Stretching zero-point energy of nitryl fluoride

Consider the 3 bonds of nitryl fluoride (SMILES O=[N+]([O-])F), leaving out all other motion: 1 is N–F (1.480 Å, a = 1.63 Å⁻¹); 2 and 3 are N–O (1.174 Å, a = 2.64 Å⁻¹). With Δrᵢ a bond's extension and aᵢ its Morse parameter, let xᵢ = aᵢΔrᵢ ∈ ℝ, pᵢ = −i∂/∂xᵢ and yᵢ = 1 − exp(−xᵢ). Wilson's kinetic matrix and B3LYP/def2-TZVPP force constants, rounded and without couplings under 0.4%, give symmetric matrices g and f. In cm⁻¹, H = p·gp + y·fy, with

p·gp = 5.56p₁² + 15.7(p₂² + p₃²) − 3.9(p₁p₂ + p₁p₃) − 12p₂p₃,
y·fy = 26600y₁² + 46400(y₂² + y₃²) + 12000(y₁y₂ + y₁y₃ + y₂y₃).

Bound its lowest eigenvalue E. All claims are about this model, not about experiment.

Bounds, including any figure marked "at least", are rounded outwards (lower ones down, upper ones up); within lower bounds, ε and d·η/2 are rounded up, and the bonds' energies down, while the full N is shrunk slightly. The percentages below come from the printed numbers.

Uncoupled, each bond would be a Morse oscillator with energy √(gᵢᵢfᵢᵢ) − gᵢᵢ/4, in all 383.182 + 2·849.585 = 2082.352. Since |2gᵢⱼpᵢpⱼ| ≤ ε(gᵢᵢpᵢ² + gⱼⱼpⱼ²) for ε = |gᵢⱼ|/√(gᵢᵢgⱼⱼ), and likewise for f, paying for the cross terms leaves the shares (0.582, 0.408, 0.408) of the gᵢᵢ and (0.658, 0.699, 0.699) of the fᵢᵢ. So E ≥ 237.17 + 2·454.2 = 1145.57, and with one quantum in bond 1 the next level is at least 1615.07.

Completing a square with any vector field F(x) gives p·gp ≥ div F − F·g⁻¹F. Take F = N(y − η) for a matrix N with diagonal d, so that div F = Σdᵢ(1 − yᵢ), and put η = f⁻¹d/2. What remains is a quadratic form, and

E ≥ tr N − d·η/2 whenever f − Nᵀg⁻¹N ⪰ 0.

For N = diag(312.5, 647.6, 647.6) that matrix has the pivots 6150, 10500, 10.4, and E ≥ 1607.7 − 4.27. The choice N = √(gf) makes the matrix vanish. Its trace is half the sum of the harmonic frequencies 712.5, 1389.2, 1872.6, which before their rounding is at least 1987.16. It has d = (353.96, 816.61, 816.61) and η = (0.00331, 0.00741, 0.00741), whose unrounded values give d·η/2 ≤ 6.64. A rounded version that passes the test exactly is N = [353.95, −65.49, −65.49; 6.02, 816.6, −119.71; 6.02, −119.71, 816.6], which gives 1980.51.

From above, take the product of exp(−bᵢ(1 − mᵢ)xᵢ + bᵢyᵢ), with b = (69.17, 54.36, 54.36) and means ⟨y⟩ = m = (0.00375, 0.00771, 0.00771). Its energy is 1038.44 (kinetic) + 1038.55 (variances) + 7.30 (m·fm). Ritz's method multiplies it by polynomials in y. Each distance below is to the best opposite bound, 1980.52 or 1980.90, relative to the anharmonic correction 6.64.

method | bound | distance | time
N diagonal | ≥ 1603.43 | 5680% | 30 ms
N full (9 entries) | ≥ 1980.52 | 5.7% | 6 ms
degree 0 (1 function) | ≤ 2084.3 | 1560% | 30 ms
degree 2 (10 functions) | ≤ 1989.5 | 135% | 50 ms
degree 4 (35 functions) | ≤ 1981.8 | 19% | 30 ms
degree 6 (84 functions) | ≤ 1980.98 | 6.9% | 30 ms
degree 8 (165 functions) | ≤ 1980.90 | 5.7% | 40 ms

Temple's inequality cannot start, since 1615.07 is 366 below the trial energy. So 1980.52 ≤ E ≤ 1980.90 for nitryl fluoride, and the uncoupled value is too high by at least 100.

Forcing some entries of N to zero, and maximizing its trace again, shows what the 2 kinds of pair with the largest |NᵢⱼNⱼᵢ| are worth; the loss is the fall in the lower bound. Couplings are relative to the geometric mean of the diagonal, and the correlation of the y's is the Ritz state's.

pairs | bonds | in g | in f | correlation | loss
(2,3) | N–O, N–O | −0.382 | 0.129 | −0.247 | 230
(1,2) (1,3) | N–F, N–O | −0.209 | 0.171 | −0.177 | 86

Gaps and ratios use the printed bounds unless stated. Intermediate decimals and uncertified values are each rounded from full precision. The final lower bound is that of the full N, kept to eight decimals. The rounded N that is printed proves less.